Four estimates tested against bounds for the Ising model in a tilted field on an open chain of three sites

The bonds ⟨ij⟩ are 1–2, 2–3. With Pauli matrices, H = Σ J ZᵢZⱼ − Σ h Xᵢ − Σ b Zᵢ. On which side of the lowest eigenvalue E₀ do the usual estimates from three moments of a state φ fall?
  (a) J = 1; h = 4 on site 2 and 1 elsewhere; b = 2; φ is spread over all configurations
  (b) J = −1; h = 1; b = 1; φ is built from a configuration of lowest energy
  (c) J = −3; h = 1 on site 2 and 4 elsewhere; b = 1; φ is spread over all configurations

Bounds are rounded outwards (lower ones down, upper ones up), while estimates and Ritz values are rounded to the nearest. Percentages come from the rounded numbers as printed.

(a) No off-diagonal element is positive, so by Perron–Frobenius some ground state is nonnegative and has every symmetry. Up to the site permutation (1 3), the amplitudes (with their weights) are ψ₁ on ↑↑↑ (1), ψ₂ on ↓↑↑ (2), ψ₃ on ↑↓↑ (1), ψ₄ on ↓↓↑ (2), ψ₅ on ↓↑↓ (1), ψ₆ on ↓↓↓ (1). The weight w counts the configurations that share an amplitude. H is symmetric for the squared norm Σ wψ², and ⟨H⟩ = Σ wψ(Hψ)/Σ wψ². On the amplitudes, H acts as
  (Hψ)₁ = −4ψ₁ − 2ψ₂ − 4ψ₃
  (Hψ)₂ = −ψ₁ − 2ψ₂ − 4ψ₄ − ψ₅
  (Hψ)₃ = −4ψ₁ − 4ψ₃ − 2ψ₄
  (Hψ)₄ = −4ψ₂ − ψ₃ + 2ψ₄ − ψ₆
  (Hψ)₅ = −2ψ₂ − 4ψ₆
  (Hψ)₆ = −2ψ₄ − 4ψ₅ + 8ψ₆

φ = (1, 1, 1, 1, 1, 1) has Hφ = (−10, −8, −10, −4, −6, 2) and H²φ = (96, 48, 88, 32, 8, 48). Its means of H, H² and H³ are −48/8, 400/8, −2816/8, so its energy is η = −6, with variance σ² = 14 and third central moment κ = 116. In the span of φ and Hφ, the Ritz values are η + y ± √(y² + σ²) with y = κ/(2σ²), here −13/7 ± √(841/49 + 14) ≈ −7.440, 3.725, and φ's squared overlap with the lower state is p = [1 + y/√(y² + σ²)]/2 ≈ 0.871.

For any positive ψ, the lowest level is a weighted average of the entry-by-entry ratios Hψ/ψ, as the overlap of ψ with that nonnegative ground state shows. So the least ratio is a lower bound (Barta), while ⟨H⟩ is an upper bound. ψ = (46, 14, 45, 10, 5, 3) gives Hψ = (−392, −119, −384, −84, −40, −16), with ratios of about −8.52, −8.5, −8.53, −8.4, −8, −5.33. The least gives E₀ ≥ −128/15 ≥ −8.5334, and ⟨H⟩ = (−18032 − 3332 − 17280 − 1680 − 200 − 48)/(2116 + 392 + 2025 + 200 + 25 + 9) = −1932/227 ≤ −8.5110.

Hence −8.5334 ≤ E₀ ≤ −8.5110, a gap of 0.50% of the trial energy's depth below the best unsymmetrized configuration (at −4). Numerically (uncertified) E₀ ≈ −8.5132, so the lower bound has 90% of the slack.

Set against that enclosure, the estimates from φ (with the Ritz values and p unrounded) are
  Weinstein, η − σ: −9.742, below E₀
  Temple, η − σ²/(β − η) with the upper Ritz value for β: −7.440, above E₀
  Davidson, which multiplies the lower Ritz value's gain on η by 2 − p: −7.625, above E₀
  connected moments, η − σ⁴/κ: −7.690, above E₀
Temple's formula has returned the lower Ritz value, an upper bound: it needs a β that is at most the second level.

(b) Now
  (Hψ)₁ = −5ψ₁ − 2ψ₂ − ψ₃
  (Hψ)₂ = −ψ₁ − ψ₂ − ψ₄ − ψ₅
  (Hψ)₃ = −ψ₁ + ψ₃ − 2ψ₄
  (Hψ)₄ = −ψ₂ − ψ₃ + ψ₄ − ψ₆
  (Hψ)₅ = −2ψ₂ + 3ψ₅ − ψ₆
  (Hψ)₆ = −2ψ₄ − ψ₅ + ψ₆

φ = (1, 0, 0, 0, 0, 0) has Hφ = (−5, −1, −1, 0, 0, 0) and H²φ = (28, 6, 4, 2, 2, 0). Its means of H, H² and H³ are −5, 28, −156, so η = −5, with σ² = 3 and κ = 14. The Ritz values are −8/3 ± √(49/9 + 3) ≈ −5.573, 0.239, and p ≈ 0.901.

ψ = (57, 14, 10, 4, 4, 2) gives Hψ = (−323, −79, −55, −22, −18, −10), with ratios of about −5.67, −5.64, −5.5, −5.5, −4.5, −5. The least gives E₀ ≥ −17/3 ≥ −5.6667, and ⟨H⟩ = (−18411 − 2212 − 550 − 176 − 72 − 20)/(3249 + 392 + 100 + 32 + 16 + 4) ≤ −5.6527.

Hence −5.6667 ≤ E₀ ≤ −5.6527, a gap of 2.1% of the trial energy's depth below the best unsymmetrized configuration (at −5). Numerically E₀ ≈ −5.6539, so the lower bound has 91% of the slack.

Set against that enclosure, the estimates from φ (with the Ritz values and p unrounded) are
  Weinstein: −6.732, below E₀
  Temple: −5.573, above E₀
  Davidson: −5.629, above E₀
  connected moments: −5.643, above E₀

(c) Now
  (Hψ)₁ = −9ψ₁ − 8ψ₂ − ψ₃
  (Hψ)₂ = −4ψ₁ − ψ₂ − ψ₄ − 4ψ₅
  (Hψ)₃ = −ψ₁ + 5ψ₃ − 8ψ₄
  (Hψ)₄ = −ψ₂ − 4ψ₃ + ψ₄ − 4ψ₆
  (Hψ)₅ = −8ψ₂ + 7ψ₅ − ψ₆
  (Hψ)₆ = −8ψ₄ − ψ₅ − 3ψ₆

φ = (1, 1, 1, 1, 1, 1) has Hφ = (−18, −10, −4, −8, −2, −12) and H²φ = (246, 98, 62, 66, 78, 102). Its means of H, H² and H³ are −72/8, 816/8, −9072/8, so η = −9, with σ² = 21 and κ = 162. The Ritz values are −36/7 ± √(729/49 + 21) ≈ −11.133, 0.847, and p ≈ 0.822.

ψ = (38, 16, 4, 4, 7, 5) gives Hψ = (−474, −200, −50, −48, −84, −54), with ratios of about −12.47, −12.5, −12.5, −12, −12, −10.8. The least gives E₀ ≥ −25/2 = −12.5, and ⟨H⟩ = (−18012 − 6400 − 200 − 384 − 588 − 270)/(1444 + 512 + 16 + 32 + 49 + 25) ≤ −12.4417.

Hence −12.5 ≤ E₀ ≤ −12.4417, a gap of 1.7% of the trial energy's depth below the best unsymmetrized configuration (at −9). Numerically E₀ ≈ −12.4490, so the lower bound has 87% of the slack.

Set against that enclosure, the estimates from φ (with the Ritz values and p unrounded) are
  Weinstein: −13.583, below E₀
  Temple: −11.133, above E₀
  Davidson: −11.512, above E₀
  connected moments: −11.722, above E₀